Bosons with three-body repulsion on the four-dimensional hypercubic lattice at fixed chemical potential: moment bootstrap

Each site of the infinite four-dimensional hypercubic lattice holds any number of bosons, n = b†b. A site has 8 neighbours.
H = −Σ_⟨ij⟩ (b_i†b_j + h.c.) + 3 Σ n_i(n_i − 1) + Σ n_i(n_i − 1)(n_i − 2) − 4 Σ n_i.
Bound e, the lowest energy per site over all particle numbers.

Bounds and proved ranges are rounded outwards (lower ends down, upper ends up). Gaps come from the rounded bounds.

For a first lower bound, dropping (b_i − b_j)†(b_i − b_j) ≥ 0 from every bond leaves 3n(n − 1) + n(n − 1)(n − 2) − 12n on each site. For n = 0, 1, 2, … this convex function starts 0, −12, −18, −12, 12, so e ≥ −18.

Trial states give the upper bounds −11.82 from a mean-field product with ⟨n⟩ = 1.71 and |⟨b⟩| = 1.22; −11.84 from a product of clusters of 4 sites.

The bootstrap works with the moments of a large periodic lattice's ground state, which stays a ground state when averaged over the space group, complex conjugation and the global phase. Let 1 be a neighbour of site 0, and average over the choices. Then
e = −4⟨n⟩ + 3⟨b†²b²⟩ + ⟨b†³b³⟩ − 8⟨b₀†b₁⟩.
Minimizing this under constraints that the ground state obeys gives a lower bound. For any operators O, the matrix ⟨O†O′⟩ is positive (positivity), and ⟨[H, O]⟩ = 0 (stationarity). As no O can lower the energy, the matrix G(O, O′) = ½⟨O†[H, O′] + O′†[H, O]⟩ is positive too (stability). For example,
G(b, b) = 4⟨n⟩ − 6⟨b†²b²⟩ − 3⟨b†³b³⟩ + 8⟨b₀†b₁⟩
G(b†, b†) = −4 + 8⟨n⟩ + 15⟨b†²b²⟩ + 3⟨b†³b³⟩ − 8⟨b₀†b₁⟩
G(n, n) = 8⟨b₀†b₁⟩
G(b², b²) = 2⟨b†²b²⟩ − 18⟨b†³b³⟩ − 6⟨b†⁴b⁴⟩ + 16⟨b₀†²b₀b₁⟩
G(b†b², b†b²) = −2⟨b†²b²⟩ − 26⟨b†³b³⟩ − 21⟨b†⁴b⁴⟩ − 3⟨b†⁵b⁵⟩ + 16⟨b₀†²b₀b₁⟩ + 8⟨b₀†³b₀²b₁⟩
G(b†², b†²) = −4 + 100⟨n⟩ + 178⟨b†²b²⟩ + 66⟨b†³b³⟩ + 6⟨b†⁴b⁴⟩ − 32⟨b₀†b₁⟩ − 16⟨b₀†²b₀b₁⟩
G(b, b†b²) = −2⟨b†²b²⟩ − 12⟨b†³b³⟩ − 3⟨b†⁴b⁴⟩ + 8⟨b₀†²b₀b₁⟩

The first rung is positivity for the operators 1, b₀², b₀³, and b, b† and n on site 0 and its 8 neighbours. Later rungs add stationarity and stability, which grow with the moments in use, and these groups of operators with their adjoints (not counting any that the first rung has):
hops (16 operators): b_i†b_j, n_j on bonds at site 0
cubics (82 operators): b_i, n_i b_i, n_i b_j, b_i†b_j² on the hops' bonds
pairs (33 operators): b_i², b_i b_j there
quartics (49 operators): b_i†²b_i², b_i†²b_i b_j, n_i n_j there
integers: ⟨O†(n₀ − m)(n₀ − m − 1)O′⟩ is positive, for m = 0…3 and O of degree 2 or less
Each dual certificate is checked in interval arithmetic. Its residual is controlled by a priori bounds ⟨b†ᵏbᵏ⟩ ≤ 3.0, 6.0, 11, 21, … for k = 1, 2, …, which follow from G(bᵏ, bᵏ) ≥ 0.

Each row keeps the earlier constraints. Where there was a choice, the first column shows the gap that each candidate would leave, and the best was taken. Gaps to −11.84 are relative to the size of the best trial state's hopping energy, which is 11.9.
gap if added | added | moments | largest matrix | e ≥ | gap | seconds (other candidates excluded)
– | first rung | 9 | 10 | −18.76 | 58% | 0.02
– | stationarity and stability | 18 | 10 | −18.76 | 58% | 0.02
hops 27%, cubics 8.4%, pairs 58%, quartics 46%, integers 52% | cubics | 59 | 50 | −12.84 | 8.4% | 0.1
hops 4.4%, pairs 8.4%, quartics 5.4%, integers 8.2% | hops | 93 | 50 | −12.36 | 4.4% | 0.1
pairs 4.4%, quartics 4.3%, integers 4.4% | quartics | 163 | 75 | −12.35 | 4.3% | 0.3
pairs 4.2%, integers 4.3% | pairs | 190 | 75 | −12.34 | 4.2% | 0.4
– | integers | 192 | 75 | −12.34 | 4.2% | 0.6
The last rung has 8 stationarity equations. Its gap is 5.6% without cubics, 5.2% without hops, 4.4% without quartics, 4.4% without stability, 4.3% without pairs and still 4.2% without stationarity or without integers.

Some optimal moments of the first and last rungs follow. They are uncertified, and quantities at an optimum use their unrounded values. Extremizing a moment on the last rung, with the energy held below the best trial state's, proves a range for it. A dash marks a first-rung moment that isn't in e.
moment | first rung | last rung | proved range
⟨n⟩ | 2.50 | 1.74 | 1.47 to 1.93
⟨b†²b²⟩ | 3.75 | 1.94 | 1.31 to 2.40
⟨b₀†b₁⟩ | 2.50 | 1.54 | 1.31 to 1.67
⟨n₀n₁⟩ | – | 2.96 | 2.08 to 3.63
⟨b†³b³⟩ | 0.00 | 1.10 | 0.56 to 1.84
The density is strictly between 1 and 2, which excludes a Mott insulator of integer filling. In all, −12.34 ≤ e ≤ −11.84. Fitted to the last rung's moments, the operator A ≈ b₀ + 0.28n₀b₀ − 0.22 Σ_j b_j + 0.047n₀ Σ_j b_j − 0.023 Σ_j n_j b_j has ⟨A†A⟩ = 0.000029 before rounding, against 1.7 for its first term alone, so its square is a nearly tight constraint.

With stationarity, stability, cubics, hops and quartics added, at other chemical potentials:
coefficient of Σ n | e ≥ | trial state's e | ⟨n⟩
−1 | −7.55 | −7.14 | 1.15 to 1.62
−5/2 | −9.84 | −9.38 | 1.31 to 1.78
−11/2 | −15.07 | −14.52 | 1.59 to 2.07
−7 | −17.98 | −17.39 | 1.71 to 2.20